The saturation field of the spin-3/2 Heisenberg bond-alternating chain with biquadratic and bicubic exchange

Each cell n ∈ ℤ has spins aₙ and bₙ of length 3/2 (ħ = 1), and

H = H₀ − h Sᶻ_total, with H₀ = Σₙ [aₙ·bₙ + 0.25 bₙ·aₙ₊₁ − 0.2 (aₙ·bₙ)² − 0.05 [(bₙ·aₙ₊₁)² + (aₙ·bₙ)³]].

Bracket h_sat, the least h at which the polarized state is a ground state.

Bounds and percentage ranges are rounded outwards (lower ends down, upper ends up), but values after ≈ are rounded to the nearest. Excesses come from the printed numbers.

The polarized state has ⟨H₀⟩ = 9/4 + 0.25 × 9/4 − 0.2 × 81/16 − 0.05 × 81/16 − 0.05 × 729/64 = 1251/1280 per cell. A magnon (one spin lowered by a step) of momentum k costs an eigenvalue of h + T, where the Hermitian matrix T has

T_aa = −651/640, T_bb = −651/640, T_ab = 483/640 + 0.2625 e^(−ik).

With u = cos k, det(h + T) = h² − (651/320)h − (10143/25600)u + 10143/25600. This is h(h − 651/320) at k = 0 and (h − 0.525)(h − 483/320) at k = π. Over all k, the largest root in h occurs at k = 0. Below it a magnon lowers the energy, so h_sat ≥ h₁ = 651/320 ≈ 2.03438.

N magnons that change H₀ by E prove h_sat ≥ −E/N. A site named twice is lowered twice. On Bloch sums of the magnon pairs a₁a₁, a₁b₁, b₁b₁ and b₁a₂ with momentum 0, H₀ changes by [[−831/320, (249/320)√3, −0.5625, 0.275√3], [(249/320)√3, −2.08125, (249/320)√3, 0], [−0.5625, (249/320)√3, −831/320, 0.275√3], [0.275√3, 0, 0.275√3, −659/320]], with lowest level at most −4.7115, so h_sat ≥ 2.3557, above h₁. Each row below limits the span from the first magnon to the last, in sites ordered a₁, b₁, a₂, …, which cramps the larger N.

N | greatest span | states | momentum | mean span | h_sat ≥ | above h₁?
2 | 48 | 98 | 0 | 0.5 | 2.4038 | yes
3 | 24 | 650 | 0 | 2.7 | 2.3149 | yes
4 | 12 | 908 | 0 | 6.5 | 2.3943 | yes
5 | 8 | 956 | 0 | 5.2 | 2.3414 | yes
6 | 6 | 784 | 0 | 4.6 | 2.2997 | yes

The two magnons favour a₁b₁ (31%), a₁a₁ (28%) and b₁b₁ (28%), with the rest spread over other configurations.

From above, H is the sum of the translates of

K = a₁·b₁ + (1/4) b₁·a₂ − (1/5) (a₁·b₁)² − (1/20) [(b₁·a₂)² + (a₁·b₁)³] − h[(1/2) (aᶻ₁ + aᶻ₂) + bᶻ₁],

whose polarized state lies below all its states with 1, 2, 3 and 4 magnons beyond h ≈ 2.388, 3.0385, 2.677 and 2.237 respectively (no larger number needs more than the highest of these), so h_sat ≤ 3.039. Longer runs of sites, and added terms that cancel between translates, give these upper bounds:

best cluster tried of each length | equal shares | best terms added | excess over 2.4038 | time
a₁b₁a₂ | 3.039 | 2.492 | 3.7% | 0.09 s
a₁…b₂ | 2.683 | 2.442 | 1.6% | 0.3 s
a₁…a₃ | 2.920 | 2.417 | 0.55% | 2 s

So 2.4038 ≤ h_sat ≤ 2.417, which exceeds h₁ by 18.1 to 18.9%. The lower bound comes from the row with N = 2 and greatest span 48, and the upper from the row a₁…a₃, by separate certificates that are not printed.

With coupling g on (aₙ·bₙ)³, and 2, 3 and 4 magnons kept within spans of only 32, 16 and 10 sites, which can understate or hide their binding:

g | h₁ | reached at | from 2 to 4 magnons | best upper bound on a₁…a₃
−0.025 | 1491/640 ≈ 2.3297 | k = 0 | 2.7910 (N = 2) | 2.8011
−0.075 | 1113/640 ≈ 1.7391 | k = 0 | 2.0217 (N = 2) | 2.0369
−0.1 | 1.44375 | k = 0 | 1.6475 (N = 2) | 1.6653
−0.15 | 273/320 ≈ 0.8531 | k = 0 | 0.9444 (N = 2) | 0.9546
−0.2 | 0.525 | k = π | 0.6111 (N = 4) | 0.6404